Solvable potentials from below for a cosh-type well on the line

(a) A particle on the line has H = −d²/dx² + V with V = (1/2) cosh⁴x − 36 sech²x (ħ²/2m = 1). E₀ < E₁ < … are its levels among even states. Bound the first levels from below, each by its own solvable potential, and enclose the spacing E₁ − E₀.
(b) As in (a), with V = 2 cosh⁴x − 36 sech²x.

Bounds are rounded outwards (lower ones down, upper ones up). Percentages and bounds on E₁ − E₀ come from the rounded numbers as printed.

(a) Put y = sech²x ∈ (0, 1], so that y′ = −2y tanh x, tanh²x = 1 − y and V = 1/(2y²) − 36y.

By the min–max principle, V ≥ V₀ + C everywhere puts each level at least C above the matching level of V₀. The best V₀ can differ for each n.

Level n = 0. The Pöschl–Teller potential V₀ = −2385y/64 has levels eₙ = −(45/8 − 2n)² for n < 45/16, and a continuum from 0. Since
  y²(V − V₀ − 7/4) = 1/2 − 7y²/4 + 81y³/64 = (y − 11/12)²(73/128 + 81y/64) + (383/18432 − 55y/3072) ≥ 0
min–max gives E₀ ≥ −2025/64 + 7/4 = −1913/64.

Level n = 1. The Pöschl–Teller potential V₀ = −42y has levels eₙ = −(6 − 2n)² for n < 3, and a continuum from 0. Since
  y²(V − V₀ − 99/20) = 1/2 − 99y²/20 + 6y³ = (y − 11/20)²(33/20 + 6y) + 7/8000 ≥ 0
min–max gives E₁ ≥ −16 + 99/20 = −221/20.

Level n = 2. The Pöschl–Teller potential V₀ = −56y has levels eₙ = −(7 − 2n)² for n < 7/2, and a continuum from 0. Since
  y²(V − V₀ − 11) = 1/2 − 11y² + 20y³ = 20y(y − 3/8)² + 4(y − 45/128)² + 23/4096 ≥ 0
min–max gives E₂ ≥ −9 + 11 = 2.

Upper bounds. The eigenvalues of H on any two-dimensional subspace, its Ritz values, lie above E₀ and E₁ in turn. Take φ = (sech x)^(9/2) and the orthogonal χ = (y − 9/10)φ. Matrix elements are taken as (g, Hh) = ∫(g′h′ + Vgh). Averaging over the normalized φ², ⟨yⁿ⁺¹⟩/⟨yⁿ⟩ = (2n + 9)/(2(n + 5)), so ⟨1/y²⟩ = 48/35, ⟨1/y⟩ = 8/7, ⟨y⟩ = 9/10, ⟨y²⟩ = 33/40 and ⟨y³⟩ = 429/560. Then
  (φ, Hφ) = ⟨1/(2y²) + 81/4 − 225y/4⟩ = 24/35 + 81/4 − 405/8 = −8313/280
  (φ, Hχ) = ⟨−9/(20y²) + 1/(2y) − 729/40 + 639y/8 − 261y²/4⟩ = −108/175 + 4/7 − 729/40 + 5751/80 − 8613/160 = −1201/5600
  (χ, Hχ) = ⟨81/(200y²) − 9/(10y) + 6761/400 − 7857y/80 + 1597y²/10 − 313y³/4⟩ = 486/875 − 36/35 + 6761/400 − 70713/800 + 52701/400 − 134277/2240 = −8651/56000
  ‖χ‖² = ⟨81/100 − 9y/5 + y²⟩ = 81/100 − 81/50 + 33/40 = 3/200
The Ritz values solve (E + 8313/280)(E + 8651/840) = 1442401/470400, so E₀ ≤ −3359/168 − √((1018/105)² + 1442401/470400) < −29.846 and E₁ ≤ −3359/168 + √((1018/105)² + 1442401/470400) < −10.141.

So −29.891 ≤ E₀ ≤ −29.846 and −11.050 ≤ E₁ ≤ −10.141, which gives 18.796 ≤ E₁ − E₀ ≤ 19.750. Numerically (not certified) the levels are −29.8495, −10.2711 and 6.4253, so the lower bounds −29.891, −11.050 and 2.000 miss by 0.21%, 4.0% and 23% of the first spacing.

(b) Put y = sech²x ∈ (0, 1], so that y′ = −2y tanh x, tanh²x = 1 − y and V = 2/y² − 36y.

Level n = 0. The Pöschl–Teller potential V₀ = −4071y/100 has levels eₙ = −(59/10 − 2n)² for n < 59/20, and a continuum from 0. Since
  y²(V − V₀ − 267/40) = 2 − 267y²/40 + 471y³/100 = (471/100)y(y − 11/12)² + (1 − y)(9589/4800 − 49y/25) + 11/4800 ≥ 0
min–max gives E₀ ≥ −3481/100 + 267/40 = −5627/200.

Level n = 1. The Pöschl–Teller potential V₀ = −56y has levels eₙ = −(7 − 2n)² for n < 7/2, and a continuum from 0. Since
  y²(V − V₀ − 35/2) = 2 − 35y²/2 + 20y³ = (y − 7/12)²(35/6 + 20y) + 13/864 ≥ 0
min–max gives E₁ ≥ −25 + 35/2 = −15/2.

Level n = 2. The Pöschl–Teller potential V₀ = −72y has levels eₙ = −(8 − 2n)² for n < 4, and a continuum from 0. Since
  y²(V − V₀ − 207/8) = 2 − 207y²/8 + 36y³ = 36y(y − 1/2)² + (81/8)(y − 4/9)² ≥ 0
min–max gives E₂ ≥ −16 + 207/8 = 79/8.

Upper bounds. Take φ = (sech x)^(11/2) and the orthogonal χ = (y − 11/12)φ. Averaging over the normalized φ², ⟨yⁿ⁺¹⟩/⟨yⁿ⟩ = (2n + 11)/(2(n + 6)), so ⟨1/y²⟩ = 80/63, ⟨1/y⟩ = 10/9, ⟨y⟩ = 11/12, ⟨y²⟩ = 143/168 and ⟨y³⟩ = 715/896. Then
  (φ, Hφ) = ⟨2/y² + 121/4 − 265y/4⟩ = 160/63 + 121/4 − 2915/48 = −28163/1008
  (φ, Hχ) = ⟨−11/(6y²) + 2/y − 1331/48 + 4895y/48 − 309y²/4⟩ = −440/189 + 20/9 − 1331/48 + 53845/576 − 14729/224 = −1313/12096
  (χ, Hχ) = ⟨121/(72y²) − 11/(3y) + 15793/576 − 75625y/576 + 1583y²/8 − 369y³/4⟩ = 1210/567 − 110/27 + 15793/576 − 831875/6912 + 226369/1344 − 263835/3584 = −17209/290304
  ‖χ‖² = ⟨121/144 − 11y/6 + y²⟩ = 121/144 − 121/72 + 143/168 = 11/1008
The Ritz values solve (E + 28163/1008)(E + 17209/3168) = 1723969/1596672, so E₀ ≤ −246683/14784 − √((499123/44352)² + 1723969/1596672) < −27.98 and E₁ ≤ −246683/14784 + √((499123/44352)² + 1723969/1596672) < −5.38.

So −28.14 ≤ E₀ ≤ −27.98 and −7.50 ≤ E₁ ≤ −5.38, which gives 20.48 ≤ E₁ − E₀ ≤ 22.76. Numerically (not certified) the levels are −27.997, −5.640 and 16.613, so the lower bounds −28.14, −7.50 and 9.87 miss by 0.64%, 8.3% and 30% of the first spacing.